Relaxation rate of a kinetically constrained three-state chain

In equilibrium the sites of an infinite chain independently hold 0, 1 or 2, with probabilities 1/3, 1/3 and 1/3. Site i is redrawn at rate 1 in the surroundings 0·0, 0·1, 1·0, 1·1, 2·1 and at rate 2 in the surroundings 1·2 (the dot is site i), and is frozen otherwise. Bound the generator's gap Δ.

All bounds are rounded outwards (lower ones down, upper ones up). The percentage width comes from the printed bounds.

Minus the generator is H = Σhᵢ, where hᵢ = g(1 − average over site i), and the rate g depends on the context, which is written with a dot for that site. A site with 1 on its right is always mobile, so that string can spread to free any site, and only constants are invariant.

On 2 free sites (in parentheses) between fixed ones, the slowest blocks of H are
2(00,01,02,10,11,12,21)0: [[2,−1,−1,0,0,0,0], [−1,4,−1,0,−1,0,−1], [−1,−1,2,0,0,0,0], [0,0,0,2,−1,−1,0], [0,−1,0,−1,4,−1,−1], [0,0,0,−1,−1,2,0], [0,−1,0,0,−1,0,2]]/3, characteristic polynomial x(x − 1)²(3x² − 6x + 1)(9x² − 18x + 7), eigenvalues 0, (3 − √6)/3, (3 − √2)/3, 1 (×2), (3 + √2)/3, …
2(00,01,02,10,11,12,20,21,22)1: [[2,−1,−1,0,0,0,0,0,0], [−1,4,−1,0,−1,0,0,−1,0], [−1,−1,2,0,0,0,0,0,0], [0,0,0,2,−1,−1,0,0,0], [0,−1,0,−1,4,−1,0,−1,0], [0,0,0,−1,−1,2,0,0,0], [0,0,0,0,0,0,2,−1,−1], [0,−1,0,0,−1,0,−1,4,−1], [0,0,0,0,0,0,−1,−1,2]]/3, characteristic polynomial x(x − 1)⁴(3x² − 6x + 1)², eigenvalues 0, (3 − √6)/3 (×2), 1 (×4), (3 + √6)/3 (×2)

Upper bounds. A test function Σₓe^(ikx)uₓ gives Δ ≤ f/S, its Dirichlet form over its variance, per site. Below, [w] is 1 where the string w occurs and 0 elsewhere. For u = [222] at k = 0, f sums probability × rate × |change|² over one direction of each move that contributes: 1(2→0)22 1/81 × 2/3 × 1; 1(2→1)22 1/81 × 2/3 × 1; 22(2→0)1 1/81 × 1/3 × 1; 22(2→1)1 1/81 × 1/3 × 1. S is the Fourier sum of the covariances at all distances. The best few distinct bounds from each length of string, with k the best multiple of π/2 or π/3 for each u:
u | mean | covariance at distance 0, 1, … | k | S | f | Δ ≤
[0] | 1/3 | 2/9 | 0 | 2/9 | 14/81 | 7/9
[20] | 1/9 | 8/81, −1/81 | π | 10/81 | 2/27 | 3/5
[22] | 1/9 | 8/81, 2/81 | 0 | 4/27 | 2/27 | 1/2
[022] | 1/27 | 26/729, −1/729, −1/729 | π/2 | 28/729 | 2/81 | 9/14
[222] | 1/27 | 26/729, 8/729, 2/729 | 0 | 46/729 | 2/81 | 9/23
Optimizing u on 1, 2, 3, 4, 5 sites (2, 6, 18, 54, 162 parameters, 0.1 s) gives Δ ≤ 7/9, 0.334, 0.175, 0.122, 0.0966 at k = 0.

Lower bounds. Let εₘ be the least nonzero level of m consecutive terms with the worst fixed boundary. Terms more than 1 apart commute, so their products are ≥ 0, and ‖h‖ ≤ 2. Squaring the block and adding its translates, as Knabe did, then gives Δ ≥ (mεₘ − 2)/(m − 1), which no length below makes positive. More flexibly, a semidefinite program makes Σᵢⱼhᵢhⱼ/(m − |i − j|) − γΣhᵢ/m + Y⊗1 − 1⊗Y ≥ 0 on the block, where Y acts on the excited states of m − 1 terms, within each class of strings that they connect. Over all translates Y cancels and only distant products are missing, so H² ≥ γH and Δ ≥ γ.
m | largest matrix | εₘ ≥ | that boundary | unknowns in Y | γ | seconds
2 | 9 | 0.1835 | 2…0 | 18 | fails (≈ −0.67) | 0.03
3 | 27 | 0.0745 | 2…1 | 260 | fails (≈ −0.061) | 0.09
4 | 81 | 0.0516 | 2…1 | 2793 | 0.0116 | 8
5 | 243 | 0.0406 | 2…1 | – | not run | 0.2

What mattered at m = 4. Each version of that inequality is limited by a worst block state (uncertified), whose products at distance 0, 1, … add up to about the best γ, in units of its energy. With Y = 0 it has 18, 40, 32, 10% of its energy on successive terms, whereas Y forces equal shares.
version | % of its energy in the leading contexts | products by distance | γ
Y = 0 | 1·2: 80, 1·1: 10, 1·0: 5, 0·1: 2, the rest: 3 | 1.801, −2.425, 0.261, 0.010 | none
no products beyond distance 1 | 1·2: 61, 1·1: 14, 2·1: 12, 0·1: 6, the rest: 7 | 1.615, −1.899 | none
full | 2·1: 50, 1·2: 24, 0·0: 8, 1·0: 7, the rest: 11 | 1.2417, −1.3328, 0.0993, 0.0034 | 0.0116

So 0.0116 ≤ Δ ≤ 0.0966, a width of 88% of the upper bound.